A sum of squares for a multi-spin Ising model in a transverse field on an infinite decorated chain of three sites per cell

Each site has a spin ½ with Pauli matrices X, Y, Z, and a string is a product of these. H is the sum of h over all shifts of the site numbers by multiples of 3. Enclose the ground-state energy per cell, e₀, for
  (a) h = 2Z₂Z₃Z₄ + 2Z₃Z₄Z₅Z₆ − X₁ − X₂ − X₃
  (b) h = 3Z₂Z₃Z₄ + 2Z₃Z₄Z₅Z₆ − 2X₁ − 2X₂ − 4X₃

Bounds are rounded outwards (lower ones down, upper ones up). Unless stated otherwise, percentages come from the rounded numbers as printed.

(a) Giving each term its own lowest eigenvalue, e₀ ≥ −7. The aim is to write the energy as a constant plus squares A†A, whose means cannot be negative. H is unchanged by shifts. Average the ground state over them, and write ≃ between operators that then have equal means. In A†A, two strings with real coefficients leave a cross term only if they commute, and a relative factor i reverses that. Take
  A₁ = 10 + 3Z₂Z₃Z₄ + 4Z₃Z₄Z₅Z₆ − X₃ − 4X₄ − 2Z₃Z₄Z₇
    A₁² = 146 + 60Z₂Z₃Z₄ + 80Z₃Z₄Z₅Z₆ − 20X₃ − 80X₄ − 40Z₃Z₄Z₇ + 24Z₂Z₅Z₆ − 12Z₂Z₇ − 16Z₅Z₆Z₇ + 8X₃X₄ ≃ 146 + 44Z₂Z₃Z₄ + 80Z₃Z₄Z₅Z₆ − 20X₃ − 80X₁ − 40Z₃Z₄Z₇ + 24Z₂Z₅Z₆ − 12Z₂Z₇ + 8X₃X₄
  A₂ = 10 + 4Z₃Z₄Z₅Z₆ + 5Z₅Z₆Z₇ − 4X₅ − 3X₆
    A₂² = 166 + 80Z₃Z₄Z₅Z₆ + 100Z₅Z₆Z₇ − 80X₅ − 60X₆ + 40Z₃Z₄Z₇ + 24X₅X₆ ≃ 166 + 80Z₃Z₄Z₅Z₆ + 100Z₂Z₃Z₄ − 80X₂ − 60X₃ + 40Z₃Z₄Z₇ + 24X₂X₃
  A₃ = 2Y₂Z₃Z₄ − 3Z₂Y₃Z₄ + 2Y₃Z₄Z₅Z₆
    A₃² = 17 − 12X₂X₃ − 12Z₂Z₅Z₆
Let W = A₁² + A₂² + 2A₃², and compare it with the energy term by term:
operator | coefficient in W | in 80h
Z₂Z₃Z₄ | 44 + 100 = 144 | 160
Z₃Z₄Z₅Z₆ | 80 + 80 = 160 | 160
X₁ | −80 | −80
X₂ | −80 | −80
X₃ | −20 − 60 = −80 | −80
Z₃Z₄Z₇ | −40 + 40 = 0 | 0
Z₂Z₅Z₆ | 24 + 2·(−12) = 0 | 0
Z₂Z₇ | −12 | 0
X₃X₄ | 8 | 0
X₂X₃ | 24 + 2·(−12) = 0 | 0
1 | 146 + 166 + 2·17 = 346 | 0
So 80h ≃ W − 346 + 16Z₂Z₃Z₄ + 12Z₂Z₇ − 8X₃X₄. As ⟨W⟩ ≥ 0 and no string's mean exceeds 1 in size, e₀ ≥ (−346 − 16 − 12 − 8)/80 = −4.775.

For an upper bound, take these blocks side by side (unnormalized, with Z = 1 on ↑), repeated every three sites:
  |↑⟩ + 7|↓⟩ on site 1, with ⟨X₁⟩ = 7/25, ⟨Z₁⟩ = −24/25
  7|↑⟩ + |↓⟩ on site 2, with ⟨X₂⟩ = 7/25, ⟨Z₂⟩ = 24/25
  7|↑⟩ + |↓⟩ on site 3, with ⟨X₃⟩ = 7/25, ⟨Z₃⟩ = 24/25
A term's mean is the product of its parts' means in the blocks. This gives ⟨h⟩ = 2·(24/25)·(24/25)·(−24/25) + 2·(24/25)·(−24/25)·(24/25)·(24/25) − 7/25 − 7/25 − 7/25 ≤ −4.3081.

Hence −4.775 ≤ e₀ ≤ −4.3081, a gap of 11% of the trial energy's depth below the spectrum's mean (at 0). A ring of 12 sites gives −4.435 (uncertified). Of the unrounded lower bound's slack in that ring, in shares rounded to add up, the squares in turn hold 24%, 25%, 16%, and the leftover terms 35%.

(b) Term by term, e₀ ≥ −13. Average as before. Take
  A₁ = 10 − 10X₇ + iY₅Z₆Z₇ + 2iZ₅Y₆Z₇ − 4Z₃Z₄Z₇
    A₁†A₁ = 221 − 200X₇ − 80Z₃Z₄Z₇ − 20Y₅Z₆Y₇ − 40Z₅Y₆Y₇ + 4X₅X₆ ≃ 221 − 200X₁ − 80Z₃Z₄Z₇ − 20Y₂Z₃Y₄ − 40Z₂Y₃Y₄ + 4X₂X₃
  A₂ = 2 + X₂ − 3X₃ + iY₃Z₄Z₅Z₆
    A₂†A₂ = 15 + 4X₂ − 12X₃ − 6X₂X₃ + 6Z₃Z₄Z₅Z₆
  A₃ = 9 + 2Z₃Z₄Z₅Z₆ + 4Z₅Z₆Z₇ − 3X₅ − 4X₆ − iZ₅Z₆Y₇
    A₃†A₃ = 127 + 36Z₃Z₄Z₅Z₆ + 72Z₅Z₆Z₇ − 54X₅ − 72X₆ + 16Z₃Z₄Z₇ − 8X₇ + 24X₅X₆ + 6Y₅Z₆Y₇ + 8Z₅Y₆Y₇ ≃ 127 + 36Z₃Z₄Z₅Z₆ + 72Z₂Z₃Z₄ − 54X₂ − 72X₃ + 16Z₃Z₄Z₇ − 8X₁ + 24X₂X₃ + 6Y₂Z₃Y₄ + 8Z₂Y₃Y₄
Let W = A₁†A₁ + 10A₂†A₂ + 5A₃†A₃:
operator | in W | in 120h
Z₂Z₃Z₄ | 5·72 = 360 | 360
Z₃Z₄Z₅Z₆ | 10·6 + 5·36 = 240 | 240
X₁ | −200 + 5·(−8) = −240 | −240
X₂ | 10·4 + 5·(−54) = −230 | −240
X₃ | 10·(−12) + 5·(−72) = −480 | −480
Z₃Z₄Z₇ | −80 + 5·16 = 0 | 0
Y₂Z₃Y₄ | −20 + 5·6 = 10 | 0
Z₂Y₃Y₄ | −40 + 5·8 = 0 | 0
X₂X₃ | 4 + 10·(−6) + 5·24 = 64 | 0
1 | 221 + 10·15 + 5·127 = 1006 | 0
So 120h ≃ W − 1006 − 10X₂ − 10Y₂Z₃Y₄ − 64X₂X₃. Thus e₀ ≥ (−1006 − 10 − 10 − 64)/120 = −109/12 ≥ −9.0834.

For an upper bound, start from the state with X₁ = X₂ = X₃ = 1, repeated every three sites. With c = cos θ and s = sin θ, U = exp(iθG/2) has U†PU = cP + i·sPG if P anticommutes with G. Apply U, with all its repeats, in turn for
  G = Z₂Z₃Y₄, c₁ = 12/13, s₁ = −5/13
  G = Z₃Z₄Y₅Z₆, c₂ = 40/41, s₂ = −9/41
Only products of the fixed strings have nonzero means in the starting state, so ⟨Z₂Z₃Z₄⟩ = s₁c₂ = −200/533, ⟨Z₃Z₄Z₅Z₆⟩ = c₁s₂ = −108/533, ⟨X₁⟩ = ⟨X₂⟩ = c₁c₂ = 480/533, ⟨X₃⟩ = c₁c₂² = 19200/21853. This gives ⟨h⟩ = 3·(−200/533) + 2·(−108/533) − 2·(480/533) − 2·(480/533) − 4·(19200/21853) ≤ −8.6475.

Hence −9.0834 ≤ e₀ ≤ −8.6475, a gap of 5.0% of the trial energy's depth below the spectrum's mean (at 0). A ring of 12 sites gives −8.746. The squares hold 29%, 21%, 27%, and the leftover terms 23%.